Proving Temple's hypothesis for ¹Σ⁺, ³Σ⁺ and ³Π in LiHeH₂⁵⁺ (line with spacings R, 2R/3 and R, R = 1.25 bohr)

Two electrons move in the continuum around fixed nuclei: Li, He, H(1) and H(2) lie on a line in that order, with spacings R, 2R/3 and R, where R = 1.25. In atomic units Ĥ = h₁ + h₂ + 1/r₁₂, with h = −∇²/2 − 3/r_Li − 2/r_He − 1/r_H(1) − 1/r_H(2). Energies omit the nuclear repulsion, 2/0.8333 + 1/1.25 + 6/1.25 + 2/2.0833 + 3/2.0833 + 3/3.3333 ≈ 11.300. The point group is C∞v, of whose rotations about the z axis only multiples of 45° are used to sort the states. In each of the sectors ¹Σ⁺ (totally symmetric), ³Σ⁺ and ³Π (transforming like x), the levels are E₀ ≤ E₁ ≤ …, with each multiplet counted once. How much repulsion must a bound on E₁ keep for Temple's inequality to bound E₀?

Bounds are rounded outwards (lower ones and ρ down, upper ones up). Gaps and widths come from the printed numbers, and the gaps are rounded up.

For a normalized ψ of K symmetrized correlated Gaussians, λ = ⟨Ĥ⟩ is an upper bound and r = (Ĥ − λ)ψ is the residual. If λ < ρ ≤ E₁, then (Ĥ − E₀)(Ĥ − ρ) ≥ 0, which gives Temple's E₀ ≥ λ − ‖r‖²/(ρ − λ). Even with half its kinetic energy, h is certified to stay above −13.1. So with T the electrons' kinetic energy and any s > 0, Ĥ + c ≥ (T + s)/2 for c = 26.2 + s/2. Dividing the product by Ĥ + c discounts the residual's short wavelengths, and gives the weighted bound E₀ ≥ λ − μ(ρ + c)/(ρ − λ) for a certified μ ≥ 2⟨r|(T + s)⁻¹|r⟩. Both norms are rounded up far enough to cover the rounding of λ.

The states of h below −1.1 are counted by the eigenvalues above 1 of its Birman–Schwinger kernel. Expanding that in 2024 Sturmians, with a bound on the rest, shows that eigenvalue number 32 is at most 0.98, so there are only 31: 11×σ + 6×π + 3×δ + φ. Gaussian orbitals |i⟩ approximate those, and 5×σ + 3×π + δ more, marked °, allow for correlation. Bounds on their residuals prove h ≥ Σ eᵢ|i⟩⟨i| − 1.1(1 − P), where P projects on all 44. These are the main ones used below, with their radius about the centre of charge, their mean inverse distance from each kind of centre (which shows where they sit) and their e:

orbital | √⟨r²⟩ | ⟨1/r_Li⟩ | ⟨1/r_He⟩ | ⟨1/r_H(1)⟩ | ⟨1/r_H(2)⟩ | e
1σ | 1.14 | 2.70 | 1.04 | 0.57 | 0.33 | −7.039
2σ | 0.891 | 1.13 | 2.03 | 1.22 | 0.49 | −5.611
3σ | 1.60 | 0.62 | 0.95 | 1.27 | 0.92 | −3.519
1π | 1.44 | 0.81 | 0.86 | 0.63 | 0.38 | −3.342
4σ | 2.0 | 0.79 | 0.65 | 0.50 | 0.32 | −2.724
5σ | 2.2 | 0.69 | 0.68 | 0.67 | 0.66 | −2.506
2π | 1.9 | 0.65 | 0.64 | 0.65 | 0.46 | −2.450
6σ | 2.4 | 0.55 | 0.63 | 0.59 | 0.78 | −2.129
4π | 2.8 | 0.45 | 0.43 | 0.45 | 0.45 | −1.616
5π | 3.5 | 0.38 | 0.38 | 0.38 | 0.30 | −1.400
7π° | 2.0 | 1.19 | 0.70 | 0.65 | 0.40 | −0.847
8π° | 2.4 | 0.80 | 0.81 | 0.77 | 0.41 | −0.606
16σ° | 2.0 | 2.58 | 0.79 | 0.68 | 0.53 | −0.060

Without repulsion a configuration has its bare energy, the sum of its e. A state with an electron outside P is only known to lie above −7.039 − 1.1 = −8.139, a ceiling on every bound from these orbitals. Bazley's projection restores part of the repulsion: by Cauchy–Schwarz, 1/r₁₂ is at least the operator that is (Q r₁₂ Q)⁻¹ on a set Q of configurations and 0 elsewhere, so that replacement lowers every level. A bound is set either by an eigenvalue of the matrix inside Q or by something left outside. Q starts from the lowest two configurations. Each later step adds the lowest one outside if that holds the bound down, and otherwise the one that gains most at that step. The first few give a certificate: with their bare energies D on a diagonal and a rounded matrix M ≥ Q r₁₂ Q, completing squares in D + M⁻¹ − x leaves as many negative ones as there are eigenvalues below x. That is done with the exact M⁻¹ and shown rounded, without terms under 0.0005, and rounding M and x can leave it a little below the table's row for the same configurations. The conclusions use each table's last row, and not these short certificates. Each table also shows how far below λ the two bounds on E₀ fall with that ρ, rounded up.

¹Σ⁺ has 16·17/2 (σ⊗σ) + 9·10/2 (π⊗π) + 4·5/2 (δ⊗δ) + 1·2/2 (φ⊗φ) = 192 configurations. With K = 256 (39 s), λ = −12.647135, ‖r‖² = 0.400, s = 5, c = 28.7 and μ = 6.95×10⁻⁶.

added to Q | its bare energy | ρ set by | ρ | ρ − λ | Temple gap | weighted gap
nothing |  | 1σ 2σ | −12.650 | −0.002865 | no bound | no bound
(1σ)² | −7.039 − 7.039 = −14.078 | 1σ 2σ | −12.650 | −0.002865 | no bound | no bound
1σ 2σ | −7.039 − 5.611 = −12.650 | Q's matrix | −11.694 | 0.953135 | 0.420 | 0.000125
1σ 3σ | −7.039 − 3.519 = −10.558 | Q's matrix | −11.656 | 0.991135 | 0.404 | 0.000120
1σ 6σ | −7.039 − 2.129 = −9.168 | Q's matrix | −11.641 | 1.006135 | 0.398 | 0.000118
1σ 16σ° | −7.039 − 0.060 = −7.099 | Q's matrix | −11.626 | 1.021135 | 0.392 | 0.000117
2σ 4σ | −5.611 − 2.724 = −8.335 | Q's matrix | −11.616 | 1.031135 | 0.388 | 0.000116
all 192 |  | Q's matrix | −11.522 | 1.125135 | 0.356 | 0.000107

In this order it takes two configurations to lift ρ above λ. For the first three, with x = −11.658:

rows of M | rows of M⁻¹, to four decimals | diagonal of D + M⁻¹ − x
0.842  −0.246  0.048 | 1.2648  0.2680  0.0200 | −1.1552
−0.246  1.190  −0.388 | 0.2680  0.9492  0.1640 | −0.0428
0.048  −0.388  2.167 | 0.0200  0.1640  0.4904 | 1.5904

The quadratic form is about 1.590(v₃ + 0.013v₁ + 0.103v₂)² − 1.155(v₁ − 0.230v₂)² + 0.0015v₂². Outside Q nothing is below (2σ)² at −11.222, so E₁ ≥ −11.658, against the table's −11.656.

³Σ⁺ has 16·15/2 (σ⊗σ) + 9·8/2 (π⊗π) + 4·3/2 (δ⊗δ) = 162 configurations. With K = 256 (33 s), λ = −11.9142359, ‖r‖² = 0.309, s = 5, c = 28.7 and μ = 6.23×10⁻⁶.

added to Q | its bare energy | ρ set by | ρ | ρ − λ | Temple gap | weighted gap
nothing |  | 1σ 3σ | −10.558 | 1.3562359 | 0.228 | 0.0000834
1σ 2σ | −7.039 − 5.611 = −12.650 | 1σ 3σ | −10.558 | 1.3562359 | 0.228 | 0.0000834
1σ 3σ | −7.039 − 3.519 = −10.558 | Q's matrix | −10.089 | 1.8252359 | 0.170 | 0.0000636
1σ 5σ | −7.039 − 2.506 = −9.545 | Q's matrix | −10.073 | 1.8412359 | 0.168 | 0.0000631
1σ 6σ | −7.039 − 2.129 = −9.168 | Q's matrix | −10.065 | 1.8492359 | 0.168 | 0.0000628
2σ 3σ | −5.611 − 3.519 = −9.130 | Q's matrix | −10.061 | 1.8532359 | 0.167 | 0.0000627
1σ 16σ° | −7.039 − 0.060 = −7.099 | Q's matrix | −10.059 | 1.8552359 | 0.167 | 0.0000626
all 162 |  | Q's matrix | −10.036 | 1.8782359 | 0.165 | 0.0000620

Dropping the repulsion already gives ρ > λ. For the first three, with x = −10.073:

rows of M | rows of M⁻¹, to four decimals | diagonal of D + M⁻¹ − x
1.519  −0.299  0.022 | 0.6769  0.0958  0.0168 | −1.9001
−0.299  2.209  −0.542 | 0.0958  0.4954  0.1212 | 0.0104
0.022  −0.542  2.198 | 0.0168  0.1212  0.4847 | 1.0127

The quadratic form is about −1.900(v₁ − 0.050v₂ − 0.009v₃)² + 1.013(v₃ + 0.121v₂)² + 0.0005v₂². Outside Q nothing is below 1σ 4σ at −9.763, so E₁ ≥ −10.073.

³Π has 16·9 (σ⊗π) + 9·4 (π⊗δ) + 4·1 (δ⊗φ) = 184 configurations. With K = 256 (61 s), λ = −9.675748, ‖r‖² = 0.333, s = 5, c = 28.7 and μ = 3.57×10⁻⁵. This ψ also reaches ³Φ, which Bazley's bound puts above −8.139.

added to Q | its bare energy | ρ set by | ρ | ρ − λ | Temple gap | weighted gap
nothing |  | 1σ 2π | −9.489 | 0.186748 | 1.79 | 0.003673
1σ 1π | −7.039 − 3.342 = −10.381 | 1σ 2π | −9.489 | 0.186748 | 1.79 | 0.003673
1σ 2π | −7.039 − 2.450 = −9.489 | Q's matrix | −8.982 | 0.693748 | 0.481 | 0.001015
1σ 4π | −7.039 − 1.616 = −8.655 | Q's matrix | −8.974 | 0.701748 | 0.475 | 0.001004
1σ 5π | −7.039 − 1.400 = −8.439 | Q's matrix | −8.967 | 0.708748 | 0.470 | 0.000994
1σ 8π° | −7.039 − 0.606 = −7.645 | Q's matrix | −8.961 | 0.714748 | 0.466 | 0.000986
1σ 7π° | −7.039 − 0.847 = −7.886 | Q's matrix | −8.955 | 0.720748 | 0.463 | 0.000979
all 184 |  | Q's matrix | −8.937 | 0.738748 | 0.451 | 0.000956

Dropping the repulsion already gives ρ > λ. For the first three, with x = −8.975:

rows of M | rows of M⁻¹, to four decimals | diagonal of D + M⁻¹ − x
1.583  −0.283  −0.099 | 0.6512  0.0964  0.0359 | −0.7548
−0.283  2.066  −0.415 | 0.0964  0.5126  0.0764 | −0.0014
−0.099  −0.415  2.910 | 0.0359  0.0764  0.3558 | 0.6758

The quadratic form is about −0.755(v₁ − 0.128v₂ − 0.048v₃)² + 0.677(v₃ + 0.120v₂)² + 0.0012v₂². Outside Q nothing is below 2σ 1π at −8.953, so E₁ ≥ −8.975, against the table's −8.974.

Below, E₀ is enclosed by λ and the smallest gap. Separate Ritz calculations bound E₁ from above. The width of E₀'s enclosure is given relative to the ionization energy (the ion's ground energy, from a separate trial function, less this level's upper bound: −7.033 + 12.647 = 5.614 for ¹Σ⁺, −7.033 + 11.914 = 4.881 for ³Σ⁺, −7.033 + 9.675 = 2.642 for ³Π).

sector | leading configurations of E₀ → E₁ (uncertified) | E₀ | width | E₁ | E₁ − E₀
¹Σ⁺ | (1σ)² (87%) → 1σ 2σ (84%) | [−12.647242, −12.647135] | 0.0019% | [−11.522, −11.419] | [1.125, 1.229]
³Σ⁺ | 1σ 2σ (99%) → 1σ 3σ (96%) | [−11.9142979, −11.9142359] | 0.0013% | [−10.036, −10.019] | [1.878, 1.896]
³Π | 1σ 1π (96%) → 1σ 2π (92%) | [−9.676704, −9.675748] | 0.036% | [−8.937, −8.916] | [0.738, 0.761]

The second Ritz value of ψ's Gaussians, −10.013 in ³Σ⁺, is above E₁ and would be a false ρ. The lowest triplet is ³Σ⁺, as the same methods give ³Π ≥ −9.676704, ³Δ ≥ −8.588 and at least −8.139 in every other sector.